Anticommutation bounds for the Γ model on a trigonal bipyramid without equatorial bonds

With Pauli matrices X, Y, Z on 5 sites, H is the sum of
−YᵢZⱼ − ZᵢYⱼ on i–j = 2–4, 3–5
−XᵢZⱼ − ZᵢXⱼ on i–j = 1–5, 3–4
−XᵢYⱼ − YᵢXⱼ on i–j = 1–4, 2–5
Bound its lowest eigenvalue E₀.

Bounds, including those on the stars' eigenvalues, are rounded outwards (lower ones down, upper ones up). Percentages come from the printed bounds.

The 12 terms alone give E₀ ≥ −12×1 = −12. If strings P anticommute in pairs, (Σ cP)² = Σ c². Split H into such groups, and add up their minima:
  −Y₂Z₄ − Z₃X₄ − X₁Y₄ ≥ −√3
  −Z₂Y₄ − X₃Z₄ − Y₁X₄ ≥ −√3
  −Y₃Z₅ − Z₁X₅ − X₂Y₅ ≥ −√3
  −Z₃Y₅ − X₁Z₅ − Y₂X₅ ≥ −√3
So E₀ ≥ −4×√3 ≥ −6.929.

Or split H into stars, each with half of each of one site's bonds. Their lowest eigenvalues are at least −1.367 for {1,2,3} and −1.708 for {4,5}, so E₀ ≥ −7.517.

From above, take a stabilizer state with X₁Z₅ = Z₁X₅ = X₃Z₄ = Z₃X₄ = +1. The other 8 terms average 0, as each anticommutes with one of these (Y₂Z₄ with Z₃X₄, Z₂Y₄ with X₃Z₄, Y₃Z₅ with Z₁X₅, Z₃Y₅ with X₁Z₅, X₁Y₄ with Z₁X₅, Y₁X₄ with X₁Z₅, X₂Y₅ with X₁Z₅, Y₂X₅ with X₁Z₅). So E₀ ≤ −4×1 = −4.

Diagonalization certifies −6.69042 ≤ E₀ ≤ −6.69041. Relative to that upper bound, the groups are 3.6% off, the stars 12% and the stabilizer state 40%. A moment bound minimizes ⟨H⟩ requiring only ⟨O†O⟩ ≥ 0, for O in the span of 1 and:
  the 15 single Paulis (30 moments after symmetry): no gain over −12
  the 12 terms, knowing only which anticommute (Lovász): E₀ ≥ −6.929, 3.6% off
  the terms, with their true products (51 moments): E₀ ≥ −6.929, 3.6% off
  + all strings on a site or bond (93 moments): E₀ ≥ −6.751, 0.91% off
  + products of touching terms (135 moments): E₀ ≥ −6.69042, <0.001% off
  + products of any two terms (135 moments, 0.1 s): E₀ ≥ −6.69042, <0.001% off

Uncertified means of each type of term:
term | Lovász | last relaxation | a ground state
YZ | 0.577 | 0.558 | 0.558
ZY | 0.577 | 0.558 | 0.558
XZ | 0.577 | 0.558 | 0.558
ZX | 0.577 | 0.558 | 0.558
XY | 0.577 | 0.558 | 0.558
YX | 0.577 | 0.558 | 0.558